Is there a gap in a dipole-conserving chain of thin-torus type?

Each site of an infinite chain has the states |0⟩, |1⟩, and H = Σhᵢ, where hᵢ acts on 4 consecutive sites as P₁ + (1/4)P₂, with orthogonal projectors on
P₁: 2|0110⟩ − |1001⟩
P₂: the span of |0101⟩, |0111⟩, |1010⟩, |1011⟩, |1101⟩, |1110⟩, |1111⟩
Bound Δ, the infimum of the positive spectrum over all finite defects and domain walls between zero-energy states.

All bounds are rounded outwards (lower ones down, upper ones up). The percentage width comes from the printed bounds, as does the percentage after “at least”, which is rounded down.

The moves conserve the count N(1). Up to period 3, the repeating pattern on which no term acts is 0.

Upper bounds. H maps a finite defect in such patterns only to other shapes and positions of it, and any positive level among these is at least Δ. A search of hundreds of defects for low levels gave these examples:
- …000 11 000… and …000 1001 000… form a closed class, which stays in place. On it 5H = [[4,−2], [−2,1]]. Here there is 1 zero mode, and the next level is 1.
- …000 1011 000…, …000 11001 000… and …000 100101 000… form a closed class, which stays in place. On it 10H = [[13,−4,0], [−4,10,−4], [0,−4,7]]. Here the lowest level is (10 − √41)/10 ≤ 0.3597.
- …000 1100011 000…, …000 10010011 000…, …000 11001001 000…, …000 10001101 000…, …000 10110001 000… and …000 100101001 000… form a closed class, which stays in place. On it 10H = [[16,−4,−4,0,0,0], [−4,12,0,−4,0,−4], [−4,0,12,0,−4,−4], [0,−4,0,13,0,0], [0,0,−4,0,13,0], [0,−4,−4,0,0,9]]. Here the lowest level is (17 − √129)/20 ≤ 0.282110.

On 5 sites, h₁+h₂ splits the strings on which it acts into connected classes:
00101 (and 3 more with this spectrum): 1/4
00110 01001 (and 1 more with this spectrum): [[4,−2], [−2,1]]/5, eigenvalues 0, 1
01010 (and 10 more with this spectrum): 1/2
01101 10011 (and 1 more with this spectrum): [[21,−8], [−8,4]]/20, characteristic polynomial 20x² − 25x + 1, eigenvalues (25 − √545)/40, (25 + √545)/40

On 7 sites, h₁+h₂+h₃+h₄ has these lowest classes:
0000101 (and 7 more with this spectrum): 1/4
0001101 0010011 (and 1 more with this spectrum): [[21,−8], [−8,4]]/20, characteristic polynomial 20x² − 25x + 1, eigenvalues (25 − √545)/40, (25 + √545)/40
0010110 0011001 0100101 (and 1 more with this spectrum): [[26,−8,0], [−8,20,−8], [0,−8,9]]/20, characteristic polynomial 200x³ − 550x² + 403x − 61, eigenvalues 0.204, 0.920, 1.63
0011010 0100110 0101001 (and 1 more with this spectrum): [[13,−4,0], [−4,10,−4], [0,−4,7]]/10, characteristic polynomial (x − 1)(100x² − 200x + 59), eigenvalues (10 − √41)/10, 1, (10 + √41)/10
0011011 0100111 (and 1 more with this spectrum): [[26,−8], [−8,9]]/20, characteristic polynomial 40x² − 70x + 17, eigenvalues (35 − √545)/40, (35 + √545)/40
0110101 1001101 1010011 (and 1 more with this spectrum): [[31,−8,0], [−8,25,−8], [0,−8,9]]/20, characteristic polynomial 1600x³ − 5200x² + 4604x − 883, eigenvalues 0.264, 1.12, 1.87
1011011 1100111 (and 1 more with this spectrum): [[31,−8], [−8,9]]/20, characteristic polynomial 80x² − 160x + 43, eigenvalues (20 − √185)/20, (20 + √185)/20

A short certificate, checked exactly, is M = 0.15{h₁,h₂} + 0.35{h₂,h₃} + 0.35{h₃,h₄} + 0.15{h₄,h₅} + 0.4{h₁,h₃} + 0.2{h₂,h₄} + 0.4{h₃,h₅} + 0.5{h₁,h₄} + 0.5{h₂,h₅} + {h₁,h₅} + ΣᵢΣ_P aᵢ(P) g(P) Pᵢ ≥ 0, where h = Σg(P) P:
projector | g | a₁, a₂, a₃, a₄, a₅ | g − Σa
P₁ | 1 | 0.2, 0.2, 0.1, 0.17, 0.19 | 0.14
P₂ | 1/4 | 0.05, 0, 0.01, 0, 0.05 | 0.14
The anticommutators have total weight 1 at each distance up to 4, as in H², and farther terms commute and have products ≥ 0. So the translates of M add up to at most H² − 0.14H, and Δ ≥ 0.14.

Lower bounds. Let εₘ be the least nonzero level of m consecutive terms with open ends. Terms more than 3 apart commute, so their products are ≥ 0, and ‖h‖ ≤ 1. Squaring the block and adding its translates, as Knabe did, then gives Δ ≥ (mεₘ − 3²)/(m − 3), which no length below makes positive. More flexibly, a semidefinite program makes Σᵢⱼhᵢhⱼ/(m − |i − j|) − γΣhᵢ/m + Y⊗1 − 1⊗Y ≥ 0 on the block, where Y acts on the excited states of m − 1 terms, within each class of strings that they connect. Over all translates Y cancels and only distant products are missing, so H² ≥ γH and Δ ≥ γ.
m | largest matrix | εₘ ≥ | in the class of | unknowns in Y | γ | seconds
4 | 3 | 0.0413 | 0001101 | 58 | 0.134 | 0.3
5 | 6 | 0.0337 | 01100011 | 138 | 0.225 | 0.6
6 | 6 | 0.0337 | 001100011 | 327 | 0.265 | 1
7 | 10 | 0.0337 | 0001100011 | 760 | 0.2748 | 3
8 | 10 | 0.0337 | 00001100011 | 1756 | 0.282109 | 8
9 | 20 | 0.0337 | 000001100011 | – | not run | 0.8

What mattered at m = 8. Each version of that inequality is limited by a worst block state (uncertified), whose products at distance 0, 1, … add up to about the best γ, in units of its energy. With Y = 0 it has 38, 11, ≈0, 1, 1, ≈0, 11, 38% of its energy on successive terms (averaged over degenerate states), whereas Y forces equal shares.
version | % of its energy in the leading parts of h | products by distance | γ
Y = 0 | P₂: 75, P₁: 25 | 0.436, −0.422, ≈0, −0.045, ≈0, ≈0, ≈0, ≈0 | none
no products beyond distance 3 | P₂: 78, P₁: 22 | 0.416, 0.166, −0.185, −0.213 | 0.183
full | P₂: 81, P₁: 19 | 0.394, 0.175, −0.137, −0.155, ≈0, 0.005, ≈0, ≈0 | 0.282109

So 0.282109 ≤ Δ ≤ 0.282110, a width of under 0.001% of the upper bound. The level ε₉ ≤ 0.0338, with 40.2, 9.4, ≈0, ≈0, 0.8, ≈0, ≈0, 9.4, 40.2% of its energy on successive terms (averaged over its degenerate states), lies at least 88% below Δ: the ends put it inside the bulk gap.